Slowest relaxation of a stirred mixture of 4 species

N particles react by
2A ⇌ A + C, k = 1 forward, 1 back
2A ⇌ B + C, k = 3 forward, 1 back
A + B ⇌ A + C, k = 1 forward, 3 back
A + C ⇌ B + D, k = 6 forward, 1 back
A + C ⇌ C + D, k = 2 forward, 1 back
A + D ⇌ C + D, k = 1 forward, 1 back
C + D ⇌ 2D, k = 2 forward, 1 back
at rates k·nn′/N, or k·n(n − 1)/N for like reactants. Bound the master equation's least nonzero decay rate Δ, over all compositions, as N → ∞.

All bounds are rounded outwards (lower ones down, upper ones up). The percentage width comes from the printed bounds.

Write dp/dt = −Hp/N. Detailed balance holds at A:B:C:D = 1:3:1:2, so H is similar to a sum of positive terms hᵢⱼ, one for each pair of particles. Two particles: H = [[8,0,−1,0,−1,0,0,0], [0,1,−3,0,0,0,0,0], [−2,−1,12,0,0,−1,−1,0], [0,0,0,1,0,0,−1,0], [−6,0,0,0,1,0,0,0], [0,0,−6,0,0,1,0,0], [0,0,−2,−1,0,0,4,−2], [0,0,0,0,0,0,−2,2]] on AA,AB,AC,AD,BC,BD,CD,DD; and H = 0 on any other pair. So a pair term has norm at most 13.363.

Upper bounds. The fractions obey a′ = −7a² − 7ac − ad + 2bc + bd + 2cd, b′ = 3a² − ab + 9ac − bc − bd, c′ = 4a² + ab − 10ac + ad − bc + bd − 3cd + d², d′ = 8ac − bd + cd − d². Near an equilibrium, linear observables are eigenfunctions up to an error of order 1/√N, so each nonzero eigenvalue x of the linearized dynamics is at least Δ. Among the species present, its matrix is minus the Jacobian. For absent species it is instead minus the rate matrix of one such particle in that background, which counts as lost when a reaction leaves two of them. For example, by composition A:B:C:D,
0:1:0:0 has [[1,0,0,0], [0,0,0,0], [0,0,1,0], [0,0,0,1]], x(x − 1)³ = 0, so Δ ≤ 1.
0:0:1:0 has [[12,0,0,−1], [0,1,0,0], [0,0,0,0], [−2,0,0,4]], x(x − 1)(x² − 16x + 46) = 0, so Δ ≤ 1.
1:3:1:2 has [[23,−4,−3,−4], [−12,4,−6,3], [−3,−2,19,−5], [−8,2,−10,6]]/7, x(49x³ − 364x² + 724x − 190) = 0, so Δ ≤ 0.3083.

Lower bounds. H² sums products of pair terms that coincide (≥ 0), share one particle (T) or are disjoint (R ≥ 0). If T + tR ≥ κH for n particles and some fixed t, averaging over the n-subsets of N particles gives T + tR(n − 3)/(N − 3) ≥ κH(N − 2)/(n − 2). For large N the left side is at most H², so Δ ≥ κ/(n − 2).

Lower bounds on Δ as n grows. Knabe's version uses only the n-particle gap ε and the pair term's norm, and the other columns are κ/(n − 2):
n | largest matrix | gap ε of H ≥ | Knabe (ε − 13.363)/(n − 2) | t = 0 | t = 1 | t = 100 | seconds
3 | 18 | 0.6076 | none | fails (≈ −5.7) | fails (≈ −5.7) | fails (≈ −5.7) | 0.02
4 | 33 | 0.8482 | none | fails (≈ −3.3) | fails (≈ −2.4) | fails (≈ −0.35) | 0.02
5 | 54 | 1.083 | none | fails (≈ −2.1) | fails (≈ −1.2) | 0.0224 | 0.04
7 | 118 | 1.595 | none | fails (≈ −1.1) | fails (≈ −0.32) | 0.237 | 0.06
10 | 284 | 2.47 | none | fails (≈ −0.40) | fails (≈ −0.083) | 0.297 | 0.3

So 0.297 ≤ Δ ≤ 0.3083, a width of 3.7% of the upper bound. A worst state (uncertified) at n = 10, t = 100 has mean composition 13:44:13:30%, against 14:43:14:29% for the best equilibrium above.